Ground-state bootstrap of a loop of three Josephson junctions

Superconducting islands 1 and 2 and the ground, 0, are joined by the junctions 1–0, 1–2 (area 0.5, two pairs at a time, flux phase π/2) and 2–0 (area 0.5). A junction of the default area, 1, has capacitance C and Josephson energy 6, in units of e²/2C. A further capacitance C joins 2–0. H = 4nᵀc⁻¹n + V, where c is the capacitance matrix in units of C, nⱼ = −i ∂/∂φⱼ counts Cooper pairs, with no cut-off, and
  V = −6 cos φ₁ − 3 cos φ₂ + 3 sin(2φ₁ − 2φ₂).
Bound the ground energy E₀ on both sides.

Bounds are rounded outwards (lower ones down, upper ones up). Gaps and growth factors come from the printed numbers.

Here c = [1.5, −0.5; −0.5, 2], so the charging energy is (32n₁² + 16n₁n₂ + 24n₂²)/11. For an angle θ, write i[H, θ] = 2κm with [θ, m] = i, and V′ = i[m, V]. The stationarity of m sin tθ is the recursion 2κt⟨m cos tθ m⟩ = ⟨V′ sin tθ⟩ − ½κt³⟨cos tθ⟩. For instance, at t = 1:
  θ = 2φ₁ − 2φ₂: κ = 160/11, m = 0.3n₁ − 0.2n₂, V′ = 1.8 sin φ₁ − 0.6 sin φ₂ + 3 cos(2φ₁ − 2φ₂)
    ⟨m cos θ m⟩ = (33⟨cos(2φ₁ − φ₂)⟩ + 99⟨cos(φ₁ − 2φ₂)⟩ − 800⟨cos(2φ₁ − 2φ₂)⟩ − 99⟨cos(3φ₁ − 2φ₂)⟩ − 33⟨cos(2φ₁ − 3φ₂)⟩ + 165⟨sin(4φ₁ − 4φ₂)⟩)/3200
  θ = φ₁: κ = 32/11, m = n₁ + 0.25n₂, V′ = 6 sin φ₁ + 0.75 sin φ₂ + 4.5 cos(2φ₁ − 2φ₂)
    ⟨m cos θ m⟩ = (264 − 128⟨cos φ₁⟩ − 264⟨cos 2φ₁⟩ − 33⟨cos(φ₁ + φ₂)⟩ + 33⟨cos(φ₁ − φ₂)⟩ − 198⟨sin(φ₁ − 2φ₂)⟩ + 198⟨sin(3φ₁ − 2φ₂)⟩)/512
  θ = φ₂: κ = 24/11, m = (n₁ + 3n₂)/3, V′ = 2 sin φ₁ + 3 sin φ₂ − 4 cos(2φ₁ − 2φ₂)
    ⟨m cos θ m⟩ = (33 − 24⟨cos φ₂⟩ − 22⟨cos(φ₁ + φ₂)⟩ + 22⟨cos(φ₁ − φ₂)⟩ − 33⟨cos 2φ₂⟩ − 44⟨sin(2φ₁ − φ₂)⟩ + 44⟨sin(2φ₁ − 3φ₂)⟩)/96

For a real periodic F, H is the local energy ε = (H exp F)/exp F plus a positive form in the operators ∂ⱼ − ∂ⱼF. Take
  F = 0.81 cos φ₁ + 0.67 cos φ₂ − 0.15 sin(2φ₁ − 2φ₂)
  ∂₁F = −0.81 sin φ₁ − 0.3 cos(2φ₁ − 2φ₂)
  ∂₂F = −0.67 sin φ₂ + 0.3 cos(2φ₁ − 2φ₂)
  ε = (−44211 − 100200 cos φ₁ − 42300 cos φ₂ + 26244 cos 2φ₁ + 10854 cos(φ₁ + φ₂) − 10854 cos(φ₁ − φ₂) + 13467 cos 2φ₂ + 8040 sin(2φ₁ − φ₂) + 14580 sin(φ₁ − 2φ₂) + 22500 sin(2φ₁ − 2φ₂) − 14580 sin(3φ₁ − 2φ₂) − 8040 sin(2φ₁ − 3φ₂) − 4500 cos(4φ₁ − 4φ₂))/27500
A sum of squares proves ε ≥ −6.5, so E₀ ≥ −6.5. With more harmonics,
  F = 1.1 cos φ₁ + 0.55 cos φ₂ − 0.06 cos 2φ₁ − 0.06 sin(φ₁ − 2φ₂) − 0.15 sin(2φ₁ − 2φ₂) + 0.01 sin(3φ₁ − 2φ₂)
  ε = (−63019 − 68180 cos φ₁ − 49500 cos φ₂ + 29392 cos 2φ₁ + 12100 cos(φ₁ + φ₂) − 12100 cos(φ₁ − φ₂) + 3300 sin(φ₁ − φ₂) + 9075 cos 2φ₂ − 480 sin 2φ₂ − 10560 cos 3φ₁ − 1320 cos(2φ₁ + φ₂) + 1320 cos(2φ₁ − φ₂) + 6600 sin(2φ₁ − φ₂) + 288 sin(φ₁ + 2φ₂) + 5640 sin(φ₁ − 2φ₂) + 576 cos 4φ₁ − 330 sin(3φ₁ − φ₂) + 17660 sin(2φ₁ − 2φ₂) − 3300 sin(φ₁ − 3φ₂) − 12312 sin(3φ₁ − 2φ₂) − 6600 sin(2φ₁ − 3φ₂) + 4360 sin(4φ₁ − 2φ₂) + 330 sin(3φ₁ − 3φ₂) − 432 cos(2φ₁ − 4φ₂) − 240 sin(5φ₁ − 2φ₂) − 2520 cos(3φ₁ − 4φ₂) − 4308 cos(4φ₁ − 4φ₂) + 780 cos(5φ₁ − 4φ₂) − 36 cos(6φ₁ − 4φ₂))/27500
Now ε ≥ −5.94, so E₀ ≥ −5.94.

At level L, an operator O combines products of up to L of V's exponentials, and of up to L − 1 with one nⱼ. Every state has ⟨O†O⟩ ≥ 0, and the ground state is stationary and has ⟨O†[H, O]⟩ ≥ 0 too. The least and greatest ⟨H⟩ that they allow bound E₀, by exactly checked semidefinite duals. The gap is from the lower bound to the best trial energy, relative to the energy gained from V, −E₀ ≈ 5.06.

L | operators | lower, from ⟨O†O⟩ alone | lower | upper | gap | seconds
1 | 9 | −6.44 | −6.03 | none | 0.19 | 0.07
2 | 39 | −5.091 | −5.075 | −2.57 | 0.0026 | 2

Trial states give E₀ ≤ −4.72 (a product state) and E₀ ≤ −5.062 (all |nⱼ| ≤ 15). With constraints left out at level 2:

restriction | lower | distance from the best trial energy grows by
no exponential multiplies an nⱼ | −5.139 | ×5.9
only multiples of one term's angle | −5.111 | ×3.8
no product of two exponentials | −5.20 | ×11
no new operator uses 2φ₁ − 2φ₂ | −5.118 | ×4.3
no new operator uses φ₂ | −5.161 | ×7.6

The constraints bound other means too. The last two columns are uncertified.

mean of | certified at level 2, with ⟨H⟩ ≤ the trial energy | an optimum of ⟨O†O⟩ ≥ 0 at level 1 | product state
cos φ₁ | [0.752, 0.766] | 0.78 | 0.76
sin(2φ₁ − 2φ₂) | [−0.279, −0.262] | −0.46 | −0.080
cos φ₂ | [0.683, 0.712] | 0.77 | 0.70
n₁² | [0.537, 0.569] | 0.44 | 0.47
n₁n₂ | [−0.185, −0.162] | −0.14 | 0 within 10⁻⁴
cos(2φ₁ − 2φ₂) | [0.093, 0.108] | 0 within 10⁻⁴ | 0.079
n₂² | [0.456, 0.507] | 0.40 | 0.38

Second-order perturbation theory gives −8.56, which is provably too low. The harmonic approximation min V + ½Σω, with min V ≈ −11.477 and ω ≈ 5.06, 10.27, gives −3.812, which is provably too high.